Josephson array at offset charge 1/2 on the breathing kagome lattice: moment bootstrap

On the infinite breathing kagome lattice (up and down triangles share corners), each site has a phase θ and an integer charge n = −i∂/∂θ. A site has 2 up bonds and 2 down bonds. With ν = n − 1/2 and θ_ij = θ_i − θ_j,
H = ½ Σ ν_i² − 0.1 Σ_up cos θ_ij − 0.025 Σ_down cos θ_ij.
Bound the ground-state energy per site, e.

Bounds and proved ranges are rounded outwards (lower ends down, upper ends up). Gaps come from the rounded bounds.

A first lower bound is an uncertainty relation. Let C + iS = 0.1 Σ_up exp i(θ − θ_j) + 0.025 Σ_down exp i(θ − θ_j) around a site, so that C² + S² ≤ 1/16. For A = ν − i(0.9)S, A†A ≥ 0 reads ν² ≥ 0.9C − 0.81S². A site's energy is at least ½ν² − ½C ≥ 0.405C² − 0.05C − 0.0253125, so e ≥ −0.027. Using instead ν² ≥ 1/4 and C ≤ 1/4 gives 0.

Trial states give the upper bounds 0.0897 from a mean-field product with ⟨n⟩ = 0.50 and |⟨exp iθ⟩| = 0.56; 0.0833 from a product of clusters of 3 sites.

The bootstrap works with the moments of a large periodic lattice's ground state, which stays a ground state when averaged over the space group, complex conjugation, the global phase and (θ, ν) → (−θ, −ν). Let 1 be a neighbour of site 0 across an up bond and 2 be a neighbour across a down bond, with a prime for another such neighbour, and average over the choices. Products are Weyl-ordered. Then
e = ½⟨ν²⟩ − 0.1⟨cos(θ₀ − θ₁)⟩ − 0.025⟨cos(θ₀ − θ₂)⟩.
Minimizing this under constraints that the ground state obeys gives a lower bound. For any operators O, the matrix ⟨O†O′⟩ is positive (positivity), and ⟨[H, O]⟩ = 0 (stationarity). As no O can lower the energy, the matrix G(O, O′) = ½⟨O†[H, O′] + O′†[H, O]⟩ is positive too (stability). For example,
⟨[H, ν₀ exp i(θ₀ − θ₁)]⟩ = −0.05 − 0.05⟨cos(θ₁ − θ₁′)⟩ − 0.025⟨cos(θ₁ − θ₂)⟩ − ⟨ν₀ν₁ cos(θ₀ − θ₁)⟩ + ⟨ν₀² cos(θ₀ − θ₁)⟩ + 0.05⟨cos(2θ₀ − 2θ₁)⟩ + 0.05⟨cos(2θ₀ − θ₁ − θ₁′)⟩ + 0.025⟨cos(2θ₀ − θ₁ − θ₂)⟩ = 0
⟨[H, ν₀ exp i(θ₀ − θ₂)]⟩ = −0.0125 − 0.1⟨cos(θ₁ − θ₂)⟩ − 0.0125⟨cos(θ₂ − θ₂′)⟩ − ⟨ν₀ν₂ cos(θ₀ − θ₂)⟩ + ⟨ν₀² cos(θ₀ − θ₂)⟩ + 0.0125⟨cos(2θ₀ − 2θ₂)⟩ + 0.1⟨cos(2θ₀ − θ₁ − θ₂)⟩ + 0.0125⟨cos(2θ₀ − θ₂ − θ₂′)⟩ = 0
G(ν, ν) = 0.1⟨cos(θ₀ − θ₁)⟩ + 0.025⟨cos(θ₀ − θ₂)⟩
G(exp(iθ), exp(iθ)) = 1/2
G(ν exp(iθ), ν exp(iθ)) = 1/8 + (3/2)⟨ν²⟩ + 0.1⟨cos(θ₀ − θ₁)⟩ + 0.025⟨cos(θ₀ − θ₂)⟩
G(exp(iθ), ν exp(iθ)) = 1/4 + ⟨ν²⟩

The first rung is positivity for the operators 1, ν₀, and ν_j and exp ±iθ_0j for the 4 neighbours j of site 0. Later rungs add stationarity and stability, which grow with the moments in use, and these groups of operators (not counting any that the first rung has):
phases (27 operators): exp iθ within three steps
far (28 operators): ν and exp iθ_ij on bonds with an end within one step
two-step (28 operators): exp iθ_ik for two-step paths ijk that contain site 0
doubles (44 operators): exp 2iθ_ij on bonds at site 0, and exp ±i(θ_ji + θ_jk) for paths ijk that contain site 0
kicks (26 operators): exp iθ_i times 1, ν_i, ν_j or exp iθ_ij on the same bonds
currents (16 operators): ν_i exp ±iθ_ij there
integers: ⟨O†N(N − 1)O′⟩ is positive for phase factors O, as N = n₀ or n₀ + n_j is a whole number
Each dual certificate is checked in interval arithmetic. Its residual is controlled by a priori bounds from ⟨ν²⟩ ≤ 0.51, which holds because e is at most the energy of n = 0.

Each row keeps the earlier constraints. Where there was a choice, the first column shows the gap that each candidate would leave, and the best was taken. Gaps to 0.0833 are relative to the best trial state's gain over the state n = 0, which is 1/8 − 0.0833 = 0.0417.
gap if added | added | moments | largest matrix | e ≥ | gap | seconds (other candidates excluded)
– | first rung | 15 | 14 | −0.0148 | 235% | 0.02
phases 235%, far 234%, two-step 230%, doubles 219%, kicks 216%, currents 216%, integers 82%, stationarity 235%, stability 235% | integers | 97 | 14 | 0.0493 | 82% | 0.02
phases 82%, far 78%, two-step 76%, doubles 61%, kicks 29%, currents 32%, stationarity 82%, stability 82% | kicks | 117 | 26 | 0.0710 | 29% | 0.03
phases 24%, far 29%, two-step 29%, doubles 29%, currents 24%, stationarity 26%, stability 28% | phases | 191 | 48 | 0.0735 | 24% | 0.06
far 24%, two-step 24%, doubles 24%, currents 18%, stationarity 22%, stability 23% | currents | 195 | 48 | 0.0759 | 18% | 0.07
far 18%, two-step 17%, doubles 18%, stationarity 18%, stability 18% | two-step | 445 | 58 | 0.0761 | 17% | 0.2
far 17%, doubles 16%, stationarity 17%, stability 17% | doubles | 716 | 102 | 0.0766 | 16% | 0.4
far 16%, stationarity 16%, stability 16% | stationarity | 716 | 102 | 0.0767 | 16% | 0.4
far 16%, stability 15% | stability | 1193 | 102 | 0.0769 | 15% | 3
– | far | 1593 | 126 | 0.0770 | 15% | 7
The last rung has 157 stationarity equations. Its gap is 214% without integers, 16% without currents, 16% without kicks, 16% without stationarity, 16% without doubles, 16% without stability, 16% without phases, 16% without two-step and still 15% without far.

Some optimal moments of the first and last rungs follow. They are uncertified, and quantities at an optimum use their unrounded values. Extremizing a moment on the last rung, with the energy held below the best trial state's, proves a range for it. A dash marks a first-rung moment that isn't in e, or a range that wasn't calculated.
moment | first rung | last rung | proved range
⟨ν²⟩ | 0.030 | 0.258 | 0.253 to 0.277
⟨cos(θ₀ − θ₁)⟩ | 0.24 | 0.44 | 0.34 to 0.48
⟨cos(θ₀ − θ₂)⟩ | 0.22 | 0.31 | 0.003 to 0.43
⟨ν₀ν₁⟩ | – | −0.089 | –
⟨cos(2θ₀ − 2θ₁)⟩ | – | 0.010 | –
At the last optimum, G(exp(iθ), ν exp(iθ))² ≤ G(exp(iθ), exp(iθ)) G(ν exp(iθ), ν exp(iθ)) reads 0.508² ≤ 0.500 × 0.564. In all, 0.0770 ≤ e ≤ 0.0833.

With integers, kicks, phases, currents and two-step added, at other Josephson couplings:
factor | e ≥ | trial state's e | ⟨ν²⟩
1/4 | 0.1135 | 0.1155 | 0.2499 to 0.2572
1/2 | 0.1015 | 0.1054 | 0.249 to 0.268
2 | 0.019 | 0.033 | 0.25 to 0.36
4 | −0.114 | −0.089 | 0.26 to 0.50